Ground-state energy of soft matter in the plane with the dome-shaped repulsion max(0, 1 − (r/1.9)²)³

Identical classical particles lie in the plane at mean density 1, with the pair energy v(r) = max(0, 1 − (r/1.9)²)³. They may coincide. Bound e₀, the infimum of the energy per particle e over all periodic configurations, with any cell and any number of particles in it.

Bounds are rounded outwards (lower ones down, upper ones up). Unless stated otherwise, gaps come from the printed bounds, and shares of the gap are rounded so that they add up.

Poisson summation gives, for any smooth and rapidly falling radial h,
e = [ĥ(0) − h(0)]/2 + ½ Σ n (v − h)(r) + ½ Σ m ĥ(k),
where n is the mean number of partners at distance r, m ≥ 0 is the Bragg intensity at |k| > 0 (1 for each reciprocal vector of a lattice), and transforms use exp(−2πik·x). The first term is Cohn and Kumar's bound if h ≤ v and ĥ ≥ 0. Numerically v̂(0) = 2.83529, and v̂ dips to −0.045 at k = 0.74, so h = v isn't allowed. The triangular crystal has its first Bragg shell at 1.075, and putting that at the dip would take (1.075/0.74)² = 2.1 particles per site.

The best trial crystal from a wider scan, and four of its rivals, with each pair on a site costing v(0) = 1. Both v and e use the unrounded r, and e covers all shells, with the tail bounded.
crystal | per site | first three r (n) on other sites | v(r) | e, at most
triangular | 2 | 1.52 (12), 2.632 (12), 3.039 (12) | 0.0468, 0, 0 | 0.78059
square | 2 | 1.414 (8), 2 (8), 2.828 (8) | 0.0887, 0, 0 | 0.8549
honeycomb | 1 | 0.877 (3), 1.52 (6), 1.755 (3) | 0.487, 0.0468, 0.00318 | 0.876
kagome | 1 | 0.931 (4), 1.612 (4), 1.861 (6) | 0.439, 0.0220, 6.60×10⁻⁵ | 0.923
square | 1 | 1 (4), 1.414 (4), 2 (4) | 0.378, 0.0887, 0 | 0.934

A certificate of degree 3. With x = 0.5πr² and y = πk²/0.5, the transform takes x, x², x³ times e⁻ˣ to 1 − y, 2 − 4y + y², 6 − 18y + 9y² − y³ times 0.5^(−1) e⁻ʸ. So
h = (0.9996 + 0.1356x + 0.2678x² − 0.06933x³) e⁻ˣ has
ĥ = 0.5^(−1) (1.25482 + 0.04114y − 0.35617y² + 0.06933y³) e⁻ʸ.
Interval arithmetic proves h ≤ v and ĥ ≥ 0. It's nearly tight at r = 0 (v = 1.000, h = 0.9996), r = 1.61 (v = 0.02242, h = 0.02236) and k = 0.73 (ĥ = 0.00014). With ĥ(0) = 2.5096 it gives e₀ ≥ 0.755.

Higher degrees, verified in the same way, with the best of five widths. Gaps are relative to the correlation energy, 0.6370, by which the upper bound undercuts the 1.4176 of uncorrelated particles. The shells (uncertified) are the first with a weight over 0.001 in the relaxed optimum, the cheapest n, m ≥ 0 that obey Poisson's formula to that degree. No configuration need have them.
degree | x/πr² | r (n) | k (m) | lower bound | gap | seconds (for that width)
3 | 0.5 | 0 (1.21), 1.612 (14) | 0.731 (6.31) | 0.7560 | 3.9% | 0.04
7 | 0.5 | 0 (1.17), 1.585 (13.1), 2.841 (21.2) | 0.73 (6.03), 1.306 (9.5) | 0.7698 | 1.7% | 0.05
15 | 0.5 | 0 (1.17), 1.582 (13), 2.744 (13.3) | 0.73 (6), 1.266 (6.12) | 0.77130 | 1.5% | 0.07
27 | 0.5 | 0 (1.17), 1.582 (13), 2.74 (13) | 0.73 (6), 1.264 (6) | 0.77134 | 1.5% | 0.09
Degree 41 gave no better verified bound. So 0.77134 ≤ e₀ ≤ 0.78059.

The gap, from unrounded values, shell by shell in the best trial state:
shell | n or m | share of gap
r = 0 | 1 | under 0.1%
r = 1.52 | 12 | 40.8%
r = 2.632 | 12 | 5.1%
k = 0.76 | 6 | 50.5%
k = 1.316 | 6 | 1.3%
k = 1.52 | 6 | 1.2%
Farther shells supply 1.1%.

The last h also proves e₀ ≥ 1.27134ρ − 0.5 at every density ρ. If no two particles are closer than r₀, h ≤ v is only needed beyond it, and degree 41 gives e ≥ 0.77184 for r₀ = 0.05, e ≥ 0.77343 for r₀ = 0.1 and e ≥ 0.78311 for r₀ = 0.2. So no configuration that keeps all particles 0.2 apart can reach e₀.